Two atoms in a one-dimensional trap with a point barrier

Atoms A and B of masses 1 and 1 move on a continuous line, each in a harmonic trap with ħ = ω = 1, at whose centre sits a fixed point barrier C. Pairs repel by gδ(x − x′), with g(AB) = 3, g(AC) = 3 and g(BC) = 2. E is the third level of odd parity.

Bounds are rounded outwards (lower ones down, upper ones up). Gaps come from the printed numbers.

In mass-scaled coordinates this is a plane oscillator, where a pair of reduced mass μ makes a δ line of strength γ = g√μ: 3√(1/2) = 2.1213 for AB, 3√1 = 3.0000 for AC and 2√1 = 2.0000 for BC. Each ordering fills a wedge of angle φ, with cos²φ = (1/2) × 1/1² = 1/2 (45.00°) for BAC, cos²φ = (1/2) × 1/1² = 1/2 (45.00°) for ABC and φ = 90° for ACB. Free levels are 2, 2, 4, 4, 4, 4, 6, 6, …, and hard cores on all three pairs give 1 + 180°/45.00° in ABC, so 4 ≤ E ≤ 5.

Weinstein weakens each line by letting it act on only n Hermite modes. With G their free resolvent, each negative eigenvalue of 1/γ + G(ε) is a level lifted above ε. One mode for each line lifts this level by less than 0.01.

Rayleigh–Ritz with polynomials in each wedge's polar coordinates gives upper bounds. Gaps are relative to the shift from 4, about 0.494.
n | trial functions | lower | upper | gap | time
1 | hard cores | 4.00 | 5.00 | 202% | 0.12 s
2 | 18 | 4.49 | 4.83 | 69% | 0.14 s
4 | 60 | 4.49420 | 4.49459 | 0.079% | 0.16 s
8 | 126 | 4.4942107 | 4.4942133 | 0.00053% | 0.26 s
16 | 270 | 4.49421194 | 4.49421226 | 6.5×10⁻⁵% | 0.56 s
So 4.49421194 ≤ E ≤ 4.49421226. Eight modes give 4.437 without AB (whose trial ⟨V⟩ is 0.011), 4.146 without AC (whose trial ⟨V⟩ is 0.127) and 4.160 without BC (whose trial ⟨V⟩ is 0.163).

The same methods enclose the other low levels of this symmetry.
level | free | bounds (lower at n = 8) | all cores hard
lowest | 2 | [2.632757, 2.632759] | 1 + 180°/90.00° ≈ 3.000 in ACB
second | 2 | [3.540072, 3.540157] | 1 + 180°/45.00° ≈ 5.000 in BAC
fourth | 4 | [4.626334, 4.626338] | 3 + 180°/90.00° ≈ 5.000 in ACB
fifth | 4 | [4.703344, 4.703345] | 1 + 360°/90.00° ≈ 5.000 in ACB
sixth | 4 | [5.41528, 5.41565] | 3 + 180°/45.00° ≈ 7.000 in BAC

Scaling all couplings:
g(AB), g(AC), g(BC) | lower at n = 16 | upper
0.3, 0.3, 0.2 | 4.0673903 | 4.0673904
1.5, 1.5, 1 | 4.2993770 | 4.2993772
6, 6, 4 | 4.6915582 | 4.6915589
30, 30, 20 | 4.9306612 | 4.9306617